Two-sided Dirac bounds for a quark with scalar confinement

In the continuum in three dimensions (ħ = c = 1, unit mass), the radial Dirac equations are G′ + κG/r = (1 + S + E − V)F and F′ − κF/r = (1 + S − E + V)G, with V = 0 and S = 0.4 ln(1 + r). Bound the lowest level above −1 for κ = −1, κ = −2 and κ = 1. Errors are relative to E.

Bounds are rounded outwards (lower ones down, upper ones up). Errors come from the printed numbers.

Eliminating F shows that Q = ∫[(G′ + κG/r)²/(1 + S + E − V) + (1 + S − E + V)G²] dr vanishes on an eigenfunction. Its denominator is positive for E > −1, as V ≤ S. Completing the square with any guess y(r) for −F/G gives Q ≥ ∫(1 + y²)(L − E)G² dr, where L = V + ((1 + S)(1 − y²) + y′ − 2κy/r)/(1 + y²). So E ≥ inf L. Since Q falls as E rises, any G with Q < 0 at a trial energy puts a level below it (Talman's minimax). Averages are taken in G². From a simple start, and with coefficients from convex optimization, each step adds the term that does best and can be rounded and proved in interval arithmetic, with near ties going to the shorter formula. A few of the others, picked by rank, are compared with it, using unrounded and uncertified optima. The tables give L at a few radii, the lower bound's error, and the time to round and prove it. Errors are measured from the middle of a validated node count's interval.

Take κ = −1.
1. With y = 0.2, L = V + (0.96(1 + S) + 0.4/r)/1.04 ≥ 1.515, tightest at r ≈ 1.7.
2. Adding e^(−0.5r) removes 95% of the error. That gain would be 98% as large with r/(2 + r) and 44% with 1/(0.5 + r). With y = 0.295 − 0.2747e^(−0.5r), y′ + 2y/r = 0.59/r + 0.13735(r − 4)e^(−0.5r)/r and L ≥ 1.5697, tightest at r ≈ 0.80 and 2.6.
A node count gives 1.572417 < E < 1.572418.
step | L(0.4) | L(1.2) | L(2.1) | L(3.3) | L(5) | error | time
1 | 2.009 | 1.535 | 1.524 | 1.578 | 1.662 | 3.7% | 10 ms
2 | 1.5842 | 1.5711 | 1.5705 | 1.5715 | 1.5914 | 0.17% | 90 ms
G = r e^(−0.62r) has ⟨V + S⟩ ≈ 0.46071 and ⟨0.62²/(2.588 + S − V)⟩ ≈ 0.12642, whose sum is below 0.588, so E ≤ 1.588 (0.99%). G = r e^(−1.07√(r² + 9)) has ⟨V + S⟩ ≈ 0.4472911 and ⟨(1.07r/√(9 + r²))²/(2.57252 + S − V)⟩ ≈ 0.1252257, whose sum is below 0.57252, so E ≤ 1.57252 (0.0065%). The Schrödinger equation gives about 1.6303, rest mass included, which these bounds exclude even without the node count.

Take κ = −2.
1. With y = 0.2, L = V + (0.96(1 + S) + 0.8/r)/1.04 ≥ 1.69, tightest at r ≈ 2.8.
2. Adding r/(5 + r) removes 96% of the error. That gain would be 99% as large with r/√(25 + r²). With y = 0.046 + 0.4078r/(5 + r), y′ + 4y/r = 0.184/r + 0.4078(25 + 4r)/(5 + r)² and L ≥ 1.7217, tightest at r ≈ 2.5 and 7.1.
3. Adding r/(0.25 + r²) removes 94% of the error. That gain would be 98% as large with e^(−r). With y = 0.07 + 0.3725r/(5 + r) − 0.03794r/(0.25 + r²), y′ + 4y/r = 0.28/r + 0.3725(25 + 4r)/(5 + r)² − 0.15176(5 + 12r²)/(1 + 4r²)² and L ≥ 1.722946, tightest at r ≈ 0.85, 2.2 and 4.5.
A node count gives 1.7230315 < E < 1.7230316.
step | L(1) | L(2.2) | L(3.3) | L(4.7) | L(7) | error | time
1 | 1.948 | 1.702 | 1.695 | 1.729 | 1.801 | 1.9% | 10 ms
2 | 1.7504 | 1.7220 | 1.7221 | 1.7223 | 1.7218 | 0.077% | 70 ms
3 | 1.723080 | 1.722947 | 1.722988 | 1.722952 | 1.723992 | 0.0050% | 0.2 s
G = r² e^(−0.69r) has ⟨V + S⟩ ≈ 0.588577 and ⟨0.69²/(2.7323 + S − V)⟩ ≈ 0.143619, whose sum is below 0.7323, so E ≤ 1.7323 (0.54%). G = r² e^(−1.09√(r² + 16)) has ⟨V + S⟩ ≈ 0.57934802 and ⟨(1.09r/√(16 + r²))²/(2.72311 + S − V)⟩ ≈ 0.14375408, whose sum is below 0.72311, so E ≤ 1.72311 (0.0046%).

Take κ = 1.
1. With y = −1.106/r + 0.26, y′ − 2y/r = 3.318/r² − 0.52/r and L ≥ 1.711, tightest at r ≈ 0 and 3.1.
2. Adding 1/(5 + r) removes 99% of the error. That gain would be 98% as large with r e^(−0.1r). With y = −1.0977/r + 0.438 − 1.5096/(5 + r), y′ − 2y/r = 3.2931/r² − 0.876/r + 1.5096(10 + 3r)/(r(5 + r)²) and L ≥ 1.73296, tightest at r ≈ 0, 2.1 and 4.7.
3. Adding r/(4 + r²) removes 60% of the error. That gain would be 88% as large with r/√(1 + r²). With y = −1.083/r + 0.44665 − 1.72/(5 + r) + 0.0547r/(4 + r²), y′ − 2y/r = 3.249/r² − 0.8933/r + 1.72(10 + 3r)/(r(5 + r)²) − 0.0547(4 + 3r²)/(4 + r²)² and L ≥ 1.73312, tightest at r ≈ 1.4 and 4.1.
A node count gives 1.7332282 < E < 1.7332283.
step | L(0.9) | L(2.1) | L(3.3) | L(4.8) | L(7) | error | time
1 | 1.855 | 1.731 | 1.712 | 1.736 | 1.788 | 1.3% | 40 ms
2 | 1.73760 | 1.73297 | 1.73311 | 1.73298 | 1.73417 | 0.015% | 0.2 s
3 | 1.73455 | 1.73317 | 1.73313 | 1.73314 | 1.73384 | 0.0062% | 0.3 s
G = r² e^(−0.67r) has ⟨V + S⟩ ≈ 0.59750 and ⟨(3/r − 0.67)²/(2.744 + S − V)⟩ ≈ 0.14580, whose sum is below 0.744, so E ≤ 1.744 (0.62%). G = r² e^(−1.19√(r² + 25)) has ⟨V + S⟩ ≈ 0.58731892 and ⟨(3/r − 1.19r/√(25 + r²))²/(2.73327 + S − V)⟩ ≈ 0.14594550, whose sum is below 0.73327, so E ≤ 1.73327 (0.0024%).

Without the node counts, the best bounds above put E(−2) − E(−1) between 0.1504 and 0.1535, and E(1) − E(−2) between 0.01001 and 0.01033, which fixes the sign of this spin–orbit splitting.